Two-electron density-matrix bounds for the singlet N⁻ ion, (4e, 11o)

H is the Coulomb Hamiltonian of 4 electrons in the 11 natural orbitals of a ¹Ag CASSCF/cc-pVDZ solution, with 2 inner orbitals (2 ag) kept full. This finite model is defined by its integrals in double precision, and its lower bounds say nothing about the continuum.

Orbitals (D2h labels; outer means beyond the valence shells):
1 (b₃u), 2 (b₁u), 3 (b₂u): 2p
4 (b₃u), 5 (b₁u), 6 (b₂u): outer p
7 (ag), 8 (b₂g), 9 (b₁g), 10 (b₃g), 11 (ag): outer d

The determinant Φ with occupations |22000000000⟩ lies at −54.1707 hartree. E is H's lowest singlet eigenvalue, in millihartree (mEh) from there, and −E will be called the correlation energy. How closely does each positivity condition bound E, and what does it forbid?

Energy bounds are rounded outwards (lower ones down, upper ones up). The gaps and percentages that follow come from the printed numbers, and are rounded down where marked ≥.

⟨H⟩ is linear in the one- and two-electron density matrices (the moments), so its minimum under conditions that every state obeys is a lower bound, here certified in interval arithmetic. The minimizing moments are called the optimum. With annihilators a, occupations n = a†a and their total N, ⟨B†B⟩ ≥ 0 for any linear combination B of monomials aa (D), a†a† (Q) or a†a (G). For aaa (T1) or a†aa (T2), the three-electron terms cancel in ⟨B†B + BB†⟩ ≥ 0. The moments are spin-invariant, and obey the sum rules ⟨X(N − 4)⟩ = ⟨XS_z⟩ = 0 for X = 1 or a†a. So the 4 electrons form 3 singlet and 3 triplet pairs, and the 18 holes 45 and 108. The 571 distinct moments fill blocks of these sizes.
operators | Ag | B₁g | B₂g | B₃g | Au | B₁u | B₂u | B₃u
D, Q, spin 0 | 15 | 7 | 7 | 7 | 6 | 8 | 8 | 8
D, Q, spin 1 | 4 | 7 | 7 | 7 | 6 | 8 | 8 | 8
G, spin 0 | 19 | 14 | 14 | 14 | 12 | 16 | 16 | 16
G, spin 1 | 19 | 14 | 14 | 14 | 12 | 16 | 16 | 16
T1, spin 1/2 | 58 | 54 | 54 | 54 | 52 | 56 | 56 | 56
T1, spin 3/2 | 19 | 22 | 22 | 22 | 26 | 18 | 18 | 18
T2, spin 1/2 | 176 | 163 | 163 | 163 | 156 | 170 | 170 | 170
T2, spin 3/2 | 77 | 76 | 76 | 76 | 78 | 74 | 74 | 74

Full CI (179 ¹Ag functions) gives a state Ψ with the leading weights |22000000000⟩ 0.655, |20200000000⟩ 0.162, |02200000000⟩ 0.162, |11011000000⟩ 0.0047, |02020000000⟩ 0.0024, |20002000000⟩ 0.0024 and occupations 1.651, 1.651, 0.658, 0.012, 0.012, 0.004, 0.003, 0.003, 0.001, 0.001, 0.001. Another singlet lies only about 0.041 mEh higher, so an optimum may resemble a mixture of states more than Ψ. Ψ proves E ≤ −88.943 and is numerically exact, so a lower bound's gap to that is its own slack. Among cheaper upper bounds, CISD (33 functions) gives −76.9 and CISDT (93 functions) gives −82.6.

In the ladder, Pauli caps each spin orbital at one electron. An eigenvalue is the least value of a condition's mean square over B with coefficients of norm 1, and the last column has those below −10⁻⁵ of the next two conditions, at each optimum.
conditions | E ≥ | gap | gap over −E | seconds | eigenvalues
D | −230.1 | 141.157 | 159% | 0.09 | Q −0.29, G −0.11
D+Pauli | −230.1 | 141.157 | 159% | 0.09 | Q −0.29, G −0.11
DQ | −215.1 | 126.157 | 142% | 0.1 | G −0.12, T1 −0.018
DG | −123.4 | 34.457 | 39% | 0.2 | Q −0.32, T1 −0.32
DQG | −101.72 | 12.777 | 14% | 0.2 | T1 −0.0019, T2 −0.0062
DQG+T1 | −101.57 | 12.627 | 14% | 0.6 | T2 −0.0042
DQG+T2 | −90.440 | 1.497 | 1.7% | 4.5 | –
DQG+T1+T2 | −90.440 | 1.497 | 1.7% | 4.9 | –

The D+Pauli optimum violates Q, for example on orbitals 1, 2 [2p]. Take B₁ = a†₁↑a†₁↓ and B₂ = a†₂↑a†₂↓.
rounded mean of | Ψ | D+Pauli
B₁†B₁ = (1−n₁↑)(1−n₁↓) = 1 − n₁↑ − n₁↓ + n₁↑n₁↓ | 0.170 | 0.078
B₂†B₂ = (1−n₂↑)(1−n₂↓) = 1 − n₂↑ − n₂↓ + n₂↑n₂↓ | 0.170 | 0.078
B₁†B₂ = a₁↓a₁↑a†₂↑a†₂↓ = a†₂↑a†₂↓a₁↓a₁↑ | 0.163 | −0.214
In the last column the cross term's size exceeds the Cauchy–Schwarz limit √(0.078×0.078) = 0.078. For B = B₁ + B₂, ⟨B†B⟩ = 0.078 + 0.078 − 2×0.214 = −0.272, against 0.666 in Ψ. In all, Q closes 11% of the D+Pauli gap. Imposing this 2×2 block alone gains next to nothing. All of Q on these 2 orbitals gains next to nothing.

The DQ optimum violates G, for example on orbitals 1, 2 [2p] and 4, 5 [outer p]. Take B₁ = a†₄↓a₁↓, B₂ = a†₅↓a₂↓, B₃ = a†₁↑a₄↑ and B₄ = a†₂↑a₅↑.
rounded mean of | Ψ | DQ
B₁†B₁ = n₁↓(1−n₄↓) = n₁↓ − n₁↓n₄↓ | 0.825 | 0.684
B₂†B₂ = n₂↓(1−n₅↓) = n₂↓ − n₂↓n₅↓ | 0.825 | 0.684
B₃†B₃ = (1−n₁↑)n₄↑ = n₄↑ − n₁↑n₄↑ | 0.006 | 0.019
B₄†B₄ = (1−n₂↑)n₅↑ = n₅↑ − n₂↑n₅↑ | 0.006 | 0.019
B₁†B₂ = a†₁↓a₄↓a†₅↓a₂↓ = −a†₁↓a†₅↓a₄↓a₂↓ | 0.004 | 0.000
B₁†B₃ = a†₁↓a₄↓a†₁↑a₄↑ = a†₁↑a†₁↓a₄↓a₄↑ | −0.052 | −0.084
B₁†B₄ = a†₁↓a₄↓a†₂↑a₅↑ = a†₁↓a†₂↑a₅↑a₄↓ | −0.031 | −0.076
B₂†B₃ = a†₂↓a₅↓a†₁↑a₄↑ = a†₁↑a†₂↓a₅↓a₄↑ | −0.031 | −0.076
B₂†B₄ = a†₂↓a₅↓a†₂↑a₅↑ = a†₂↑a†₂↓a₅↓a₅↑ | −0.052 | −0.084
B₃†B₄ = a†₄↑a₁↑a†₂↑a₅↑ = −a†₂↑a†₄↑a₅↑a₁↑ | 0.004 | 0.000
For B = B₁ + B₂ + 3B₃ + 3B₄, the last column gives ⟨B†B⟩ = 0.684 + 0.684 + 9×0.019 + 9×0.019 + 2×0.000 − 6×0.084 − 6×0.076 − 6×0.076 − 6×0.084 + 18×0.000 = −0.210, against 0.842 in Ψ. In all, G closes 90% of the DQ gap. Imposing this 4×4 block alone gives E ≥ −214.4, or 0.6% of the gain from G. All of G on these 4 orbitals gives E ≥ −213.9, or 1.1% of that gain.

Q closes 63% of the DG gap. Its eigenvalue −0.32 at that optimum belongs to B = 0.58 a†₁↑a†₁↓ + 0.58 a†₂↑a†₂↓ + 0.57 a†₃↑a†₃↓.

T1 closes 1.2% of the DQG gap. Its eigenvalue −0.0019 at that optimum belongs to B = 0.56 a₆↑a₃↓a₃↑ + 0.56 a₆↑a₁↓a₁↑ + 0.56 a₆↑a₂↓a₂↑ + 0.14 a₄↓a₃↑a₁↑ + 0.14 a₅↓a₃↑a₂↑ + …

The DQG optimum violates T2, for example on orbitals 1, 2, 3 [2p]. Take B₁ = a†₂↓a₃↑a₁↑, B₂ = a†₁↓a₃↑a₂↑ and B₃ = a†₃↓a₂↑a₁↑ (braces are anticommutators).
rounded mean of | Ψ | DQG
{B₁†, B₁} = n₁↑(1−n₂↓)n₃↑ + (1−n₁↑)n₂↓(1−n₃↑) = n₂↓ − n₁↑n₂↓ + n₁↑n₃↑ − n₂↓n₃↑ | 0.1680 | 0.1221
{B₂†, B₂} = (1−n₁↓)n₂↑n₃↑ + n₁↓(1−n₂↑)(1−n₃↑) | 0.1680 | 0.1221
{B₃†, B₃} = n₁↑n₂↑(1−n₃↓) + (1−n₁↑)(1−n₂↑)n₃↓ | 0.6600 | 0.1168
{B₁†, B₂} = −[n₃↑ + (1−n₃↑)]a†₁↑a†₁↓a₂↓a₂↑ = −a†₁↑a†₁↓a₂↓a₂↑ | −0.1633 | 0.0643
{B₁†, B₃} = −[n₁↑ + (1−n₁↑)]a†₃↑a†₃↓a₂↓a₂↑ = −a†₃↑a†₃↓a₂↓a₂↑ | 0.3282 | 0.0601
{B₂†, B₃} = [n₂↑ + (1−n₂↑)]a†₃↑a†₃↓a₁↓a₁↑ = a†₃↑a†₃↓a₁↓a₁↑ | −0.3281 | −0.0601
For B = B₁ − B₂ − B₃, the last column gives ⟨B†B + BB†⟩ = 0.1221 + 0.1221 + 0.1168 − 2×0.0643 − 2×0.0601 − 2×0.0601 = −0.0080, against 0.0100 in Ψ. In all, T2 closes 88% of the DQG gap. Imposing this 3×3 block alone gives E ≥ −101.58, or 1.2% of the gain from T2. All of T2 on these 3 orbitals gives E ≥ −101.58, or 1.2% of that gain.

The DQG+T1 optimum violates T2, for example on orbitals 1, 2, 3 [2p] and 6 [outer p]. Take B₁ = a†₂↓a₃↑a₂↑, B₂ = a†₁↓a₃↑a₁↑ and B₃ = a†₆↓a₆↑a₃↑.
rounded mean of | Ψ | DQG+T1
{B₁†, B₁} = n₂↑(1−n₂↓)n₃↑ + (1−n₂↑)n₂↓(1−n₃↑) = n₂↓ − n₂↑n₂↓ + n₂↑n₃↑ − n₂↓n₃↑ | 0.0040 | 0.0927
{B₂†, B₂} = n₁↑(1−n₁↓)n₃↑ + (1−n₁↑)n₁↓(1−n₃↑) | 0.0040 | 0.0927
{B₃†, B₃} = n₃↑n₆↑(1−n₆↓) + (1−n₃↑)(1−n₆↑)n₆↓ | 0.0001 | −0.0004
{B₁†, B₂} = [n₃↑ + (1−n₃↑)]a†₁↓a†₂↑a₂↓a₁↑ = a†₁↓a†₂↑a₂↓a₁↑ | −0.0007 | −0.0928
{B₁†, B₃} = −[n₃↑ + (1−n₃↑)]a†₂↑a†₆↓a₆↑a₂↓ = −a†₂↑a†₆↓a₆↑a₂↓ | −0.0001 | −0.0011
{B₂†, B₃} = −[n₃↑ + (1−n₃↑)]a†₁↑a†₆↓a₆↑a₁↓ = −a†₁↑a†₆↓a₆↑a₁↓ | −0.0001 | −0.0011
The last column's −0.0004 for B₃ is already impossible, and the cross terms make it worse. For B = B₁ + B₂ + B₃, ⟨B†B + BB†⟩ = 0.0927 + 0.0927 − 0.0004 − 2×0.0928 − 2×0.0011 − 2×0.0011 = −0.0050, against 0.0063 in Ψ. In all, T2 closes 88% of the DQG+T1 gap. Imposing this 3×3 block alone gains next to nothing. All of T2 on these 4 orbitals gives E ≥ −101.47, or 0.9% of the gain from T2.

The optima's moments, here and above, are uncertified. In this selection, n with no arrow counts both spins, and S is an orbital's spin.
rounded mean of | Ψ | DQG+T1+T2 | DQG+T1 | DQG | DQ
n₁, n₂ | 1.651 | 1.336 | 1.327 | 1.327 | 1.367
n₃ | 0.658 | 1.287 | 1.298 | 1.298 | 1.127
n₄, n₅ | 0.012 | 0.010 | 0.011 | 0.011 | 0.038
n₆ | 0.004 | 0.010 | 0.011 | 0.011 | 0.031
n₇, n₈ | 0.003 | 0.002 | 0.003 | 0.003 | 0.007
n₉, n₁₀ | 0.001 | 0.002 | 0.003 | 0.003 | 0.006
n₁₁ | 0.001 | 0.002 | 0.003 | 0.003 | 0.005
a†₃↑a†₃↓a₂↓a₂↑ | −0.328 | −0.068 | −0.058 | −0.060 | −0.091
a†₃↑a†₃↓a₁↓a₁↑ | −0.328 | −0.068 | −0.058 | −0.060 | −0.091
a†₂↑a†₂↓a₁↓a₁↑ | 0.163 | −0.058 | −0.064 | −0.064 | −0.030
S₁·S₄ | −0.004 | −0.002 | −0.002 | −0.002 | 0.000

So −90.440 ≤ E ≤ −88.943. CISD provably holds at least 76.9/101.72 ≥ 75.5% of the correlation energy by DQG, and 76.9/90.440 ≥ 85.0% by DQG+T1+T2.